The best constant in an uncertainty relation for ⟨x⁶⟩

(a) For a particle on the line and ħ = 1, let K be the infimum of ⟨p²⟩⟨x⁶⟩^(1/3). Enclose K, and compare it with Heisenberg's 1/4 for ⟨p²⟩⟨x²⟩.
(b) For a particle on the line and ħ = 1, let K be the infimum of ⟨p²⟩⟨x⁶⟩^(1/3) among odd states. Enclose K, and compare it with Heisenberg's 9/4 for ⟨p²⟩⟨x²⟩.

Bounds are rounded outwards (lower ones down, upper ones up). Gaps and percentages come from the rounded numbers as printed, and a percentage after “at least” is rounded down.

(a) Dilating a state turns ⟨p²⟩ + ⟨x⁶⟩ into ⟨p²⟩/s² + s⁶⟨x⁶⟩. Minimizing over dilations shows that for H = p² + V, with V = x⁶, the lowest energy E₀ satisfies K = (3·2^(1/3)/8)E₀^(4/3). The ground state has no node, so work among even states. By symmetry all formulas are written for x > 0.

For real W(x), integrating ‖ψ′ + Wψ‖² by parts gives H = A†A + U, with A = d/dx + W and U = V + W′ − W² (W(0) = 0 leaves no boundary term). As A†A ≥ 0, E₀ ≥ inf U, and a number lies under U if the difference can be written with no negative term.

With W = ax, U = x⁶ − a²x² + a, and inf U is largest near a = 0.931. For W = x,
  W′ = 1 and W² = x²
  U = x⁶ − x² + 1
  U − 3/5 = x⁶ − x² + 2/5 = x²(x² − 1/2)² + (x² − 5/8)² + 3/320 ≥ 0
so E₀ ≥ 3/5 = 0.6. Hence K ≥ (3·2^(1/3)/8)(3/5)^(4/3) > 0.239.

With W = bx³ + ax, U = (1 − b²)x⁶ − 2abx⁴ + (3b − a²)x² + a, and inf U is largest near a = 1.07 and b = 0.577. For W = 19x³/30 + 16x/15,
  W′ = 19x²/10 + 16/15 and W² = 361x⁶/900 + 304x⁴/225 + 256x²/225
  U = 539x⁶/900 − 304x⁴/225 + 343x²/450 + 16/15
  U − 16/15 = 539x⁶/900 − 304x⁴/225 + 343x²/450 = (539/900)x²(x² − 608/539)² + x²/5390 ≥ 0
so E₀ ≥ 16/15 > 1.066. Hence K ≥ (3·2^(1/3)/8)(16/15)^(4/3) = 4·30^(2/3)/75 > 0.514.

With W = kx³ + bx² + ax, U = (1 − k²)x⁶ − 2bkx⁵ − (2ak + b²)x⁴ − 2abx³ + (3k − a²)x² + 2bx + a, and inf U is largest near a = 1.19, b = −0.295 and k = 0.809. For W = 4x³/5 − 3x²/10 + 6x/5,
  W′ = 12x²/5 − 3x/5 + 6/5 and W² = 16x⁶/25 − 12x⁵/25 + 201x⁴/100 − 18x³/25 + 36x²/25
  U = 9x⁶/25 + 12x⁵/25 − 201x⁴/100 + 18x³/25 + 24x²/25 − 3x/5 + 6/5
  U − 111/100 = (x − 1)²[(x − 1/3)²(9x²/25 + 36x/25 + 63/100) + (8/25)(x − 1/4)²] ≥ 0
so E₀ ≥ 111/100 = 1.11. Hence K ≥ (3·2^(1/3)/8)(111/100)^(4/3) > 0.543.

Upper bound. The mean energy of any trial state is at least E₀. The state ψ = e^(−ax²/2) has ⟨xⁿ⁺²⟩/⟨xⁿ⟩ = (n + 1)/(2a), and kinetic energy a/2. So ⟨H⟩ = a/2 + 15/(8a³), which has a minimum near a = 1.83, and a = 2 gives E₀ ≤ 1 + 15/64 = 79/64 < 1.235.

A more flexible state does better. Take ψ = (1 + x²)φ with φ = e^(−3x²/2), so that ψ′/φ = −3x³ − x. Averaging over the normalized φ², ⟨xⁿ⁺²⟩/⟨xⁿ⟩ = (n + 1)/6, so ⟨x²⟩ = 1/6, ⟨x⁴⟩ = 1/12, ⟨x⁶⟩ = 5/72, ⟨x⁸⟩ = 35/432 and ⟨x¹⁰⟩ = 35/288. Then
  norm = ⟨x⁴ + 2x² + 1⟩ = 1/12 + 1/3 + 1 = 17/12
  kinetic = ⟨9x⁶ + 6x⁴ + x²⟩ = 5/8 + 1/2 + 1/6 = 31/24
  potential = ⟨x¹⁰ + 2x⁸ + x⁶⟩ = 35/288 + 35/216 + 5/72 = 305/864
and E₀ ≤ (31/24 + 305/864)/(17/12) = 1421/1224 < 1.161. The same formula turns these into K ≤ (3·2^(1/3)/8)(1.235)^(4/3) < 0.627 and K ≤ (3·2^(1/3)/8)(1.161)^(4/3) < 0.577.

So 0.543 ≤ K ≤ 0.577, a gap of 6.0% of K itself. Numerically (uncertified) K ≈ 0.5658. On the same scale the lower bounds 0.239, 0.514 and 0.543 miss it by 58%, 9.2% and 4.0%, and the upper bounds 0.627 and 0.577 by 11% and 2.0%. Heisenberg's constant 1/4 is valid but at least 53% too small.

(b) Minimizing over dilations shows that for H = p² + V, with V = x⁶, the lowest energy E₀ among odd states satisfies K = (3·2^(1/3)/8)E₀^(4/3). Writing ψ = xf(|x|) makes f a radial function in 3 dimensions, with ∇²f = f″ + 2f′/x and weight x². Below, x stands for |x|.

For real W(x), integrating ‖f′ + Wf‖² by parts gives H = A†A + U, with A = d/dx + W and U = V + div W − W², where div W = W′ + 2W/x (it is enough to treat f that vanish near x = 0).

With W = ax, U = x⁶ − a²x² + 3a, and inf U is largest near a = 1.61. For W = 3x/2,
  div W = 9/2 and W² = 9x²/4
  U = x⁶ − 9x²/4 + 9/2
  U − 19/6 = x⁶ − 9x²/4 + 4/3 = x²(x² − 1)² + 2(x² − 13/16)² + 5/384 ≥ 0
so E₀ ≥ 19/6 > 3.166. Hence K ≥ (3·2^(1/3)/8)(19/6)^(4/3) > 2.197.

With W = bx³ + ax, U = (1 − b²)x⁶ − 2abx⁴ + (5b − a²)x² + 3a, and inf U is largest near a = 1.39 and b = 0.578. For W = 29x³/50 + 139x/100,
  div W = 29x²/10 + 417/100 and W² = 841x⁶/2500 + 4031x⁴/2500 + 19321x²/10000
  U = 1659x⁶/2500 − 4031x⁴/2500 + 9679x²/10000 + 417/100
  U − 207/50 = (1659/2500)x²(x² − 5/4)² + (233/5000)(x² − 3/4)² + 37x²/40000 + 303/80000 ≥ 0
so E₀ ≥ 207/50 = 4.14. Hence K ≥ (3·2^(1/3)/8)(207/50)^(4/3) > 3.140.

Upper bound. The state f = e^(−ax²/2) has ⟨xⁿ⁺²⟩/⟨xⁿ⟩ = (n + 3)/(2a), and kinetic energy 3a/2. So ⟨H⟩ = 3a/2 + 105/(8a³), which has a minimum near a = 2.26, and a = 5/2 gives E₀ ≤ 15/4 + 21/25 = 459/100 = 4.59.

A more flexible state does better. Take f = (1 + 7x²/4)φ with φ = e^(−7x²/4), so that f′/φ = −49x³/8. Averaging over the normalized φ², ⟨xⁿ⁺²⟩/⟨xⁿ⟩ = (n + 3)/7, so ⟨x²⟩ = 3/7, ⟨x⁴⟩ = 15/49, ⟨x⁶⟩ = 15/49, ⟨x⁸⟩ = 135/343 and ⟨x¹⁰⟩ = 1485/2401. Then
  norm = ⟨49x⁴/16 + 7x²/2 + 1⟩ = 15/16 + 3/2 + 1 = 55/16
  kinetic = ⟨2401x⁶/64⟩ = 735/64
  potential = ⟨49x¹⁰/16 + 7x⁸/2 + x⁶⟩ = 1485/784 + 135/98 + 15/49 = 2805/784
and E₀ ≤ (735/64 + 2805/784)/(55/16) = 9447/2156 < 4.382. The same formula turns these into K ≤ (3·2^(1/3)/8)(4.590)^(4/3) < 3.605 and K ≤ (3·2^(1/3)/8)(4.382)^(4/3) < 3.388.

So 3.140 ≤ K ≤ 3.388, a gap of 7.4% of K itself. Numerically (uncertified) K ≈ 3.3433. On the same scale the lower bounds 2.197 and 3.140 miss it by 34% and 6.1%, and the upper bounds 3.605 and 3.388 by 7.8% and 1.3%. Heisenberg's constant 9/4 is valid but at least 28% too small.